Model of an ion on its third red and first blue sidebands with a Kerr term: which of two sectors lies lower

A doublet (σz = ±1, σ₊ = σ₋† = |↑⟩⟨↓|) couples to an untruncated oscillator a. In units of a's quantum,
H = a†a + 0.1σz + 0.1a†²a² + 0.1(a³σ₊ + a†³σ₋) + 0.4(a†σ₊ + aσ₋).
E₁ is the lowest energy among the states that H connects to |0,↓⟩ (no quanta), and E₂ the same for |1,↓⟩. Enclose E₂ − E₁.

Bounds, which may include a small safety margin, are rounded outwards (lower ones down, upper ones up), and pivots are rounded down. Gaps come from the printed numbers.

First sector. a³σ₊ annihilates |0,↓⟩, and a†σ₊ and a†³σ₋ alternately generate |0,↓⟩, |1,↑⟩, |4,↓⟩, |5,↑⟩, |8,↓⟩, …. In this chain d(n) = ⟨n|H|n⟩ and β(n) = ⟨n−1|H|n⟩², counting sites from 0.
|4j,↓⟩: d(2j) = 4j − 0.1 + 0.1(4j)(4j−1) = 1.6j² + 3.6j − 0.1, β(2j) = 0.01(4j)(4j−1)(4j−2).
|4j+1,↑⟩: d(2j+1) = (4j+1) + 0.1 + 0.1(4j+1)(4j) = 1.6j² + 4.4j + 1.1, β(2j+1) = 0.16(4j+1).
Thus d = −0.1, 1.1, 5.1, 7.1, 13.5, 16.3, 25.1, 28.7, … and β = 0, 0.16, 0.24, 0.8, 3.36, 1.44, 13.2, 2.08, ….

Second sector. a³σ₊ annihilates |1,↓⟩, and a†σ₊ and a†³σ₋ alternately generate |1,↓⟩, |2,↑⟩, |5,↓⟩, |6,↑⟩, |9,↓⟩, ….
|4j+1,↓⟩: d(2j) = (4j+1) − 0.1 + 0.1(4j+1)(4j) = 1.6j² + 4.4j + 0.9, β(2j) = 0.01(4j+1)(4j)(4j−1).
|4j+2,↑⟩: d(2j+1) = (4j+2) + 0.1 + 0.1(4j+2)(4j+1) = 1.6j² + 5.2j + 2.3, β(2j+1) = 0.16(4j+2).
Thus d = 0.9, 2.3, 6.9, 9.1, 16.1, 19.1, 28.5, 32.3, … and β = 0, 0.32, 0.6, 0.96, 5.04, 1.6, 17.16, 2.24, ….

In the first sector, ψ = (50, −16, 1) has Σψ² = 2757 and Σdψ² = −250 + 281.6 + 5.1 = 36.7, and the links subtract 2(800√0.16 + 16√0.24) ≥ 655.6, so ⟨H⟩ ≤ (36.7 − 655.6)/2757 ≤ −0.224. For any weight q > 0, a link can lower the energy by at most qψ(n)² + (β/q)ψ(n−1)², by a completed square. So H ≥ diag R, with R(n) = d(n) − q(n) − β(n+1)/q(n+1) and q(0) = 0. In the second sector, q(2j) = 0.1(4j+1)(4j) and q(2j+1) = 1.25(4j+2) give
R(2j) = 1.6j² + 4.4j + 0.9 − 0.1(4j+1)(4j) − 0.128 = 4j + 0.772,
R(2j+1) = 1.6j² + 5.2j + 2.3 − 1.25(4j+2) − 0.1(4j+3) = 1.6j² − 0.2j − 0.5.
Beyond site 3, R(n) ≥ R(5) = 5.5 ≥ x = 0.687, so there the pivots of H − x, eliminated inwards by p(n) = d(n) − x − β(n+1)/p(n+1), are at least q(n). From q(4) = 7.2, rounding down:
p(3): 8.413 − 5.04/7.2 → 7.713
p(2): 6.213 − 0.96/7.713 → 6.088
p(1): 1.613 − 0.6/6.088 → 1.514
p(0): 0.213 − 0.32/1.514 → 0.001
All are positive, so E₂ ≥ 0.687 > −0.224 ≥ E₁.

Conversely, for E₂, ψ = (20, −7, 1) has Σψ² = 450 and Σdψ² = 360 + 112.7 + 6.9 = 479.6, and the links subtract 2(140√0.32 + 7√0.6) ≥ 169.23, so ⟨H⟩ ≤ (479.6 − 169.23)/450 ≤ 0.69. For E₁, q(2j) = 0.1(4j)(4j−1) and q(2j+1) = 1.25(4j+1) give
R(2j) = 1.6j² + 3.6j − 0.1 − 0.1(4j)(4j−1) − 0.128 = 4j − 0.228,
R(2j+1) = 1.6j² + 4.4j + 1.1 − 1.25(4j+1) − 0.1(4j+2) = 1.6j² − j − 0.35.
Beyond site 3, R(n) ≥ R(5) = 4.05 ≥ x = −0.227, and from q(4) = 5.6:
p(3): 7.327 − 3.36/5.6 → 6.727
p(2): 5.327 − 0.8/6.727 → 5.208
p(1): 1.327 − 0.24/5.208 → 1.28
p(0): 0.127 − 0.16/1.28 → 0.002
Hence 0.911 ≤ E₂ − E₁ ≤ 0.69 + 0.227 = 0.917.

With more digits, and the two gaps' sum relative to the splitting of about 0.914:
last site kept | E₁ | E₂ | both gaps/splitting | decided | time
1 | [−0.241, −0.221] | [0.661, 0.701] | 0.066 | yes | 7 ms
2 | [−0.225106, −0.225006] | [0.68848, 0.68874] | 3.9e-4 | yes | 8 ms
3 | [−0.2250979, −0.2250902] | [0.688491, 0.688512] | 3.1e-5 | yes | 8 ms
So 0.913581 ≤ E₂ − E₁ ≤ 0.913610 from the last row, against 1 without the coupling. The last row's upper states have ⟨a†a⟩ ≈ 0.0922 and ⟨σz⟩ ≈ −0.822, against ⟨a†a⟩ ≈ 1.13 and ⟨σz⟩ ≈ −0.755 (uncertified).

With the couplings scaled by λ:
λ | E₂ − E₁
0.25 | [0.994, 0.995]
0.5 | [0.976, 0.977]
0.75 | [0.949, 0.950]
1 | [0.913, 0.914]
1.25 | [0.870, 0.871]
1.5 | [0.821, 0.822]
2 | [0.707, 0.708]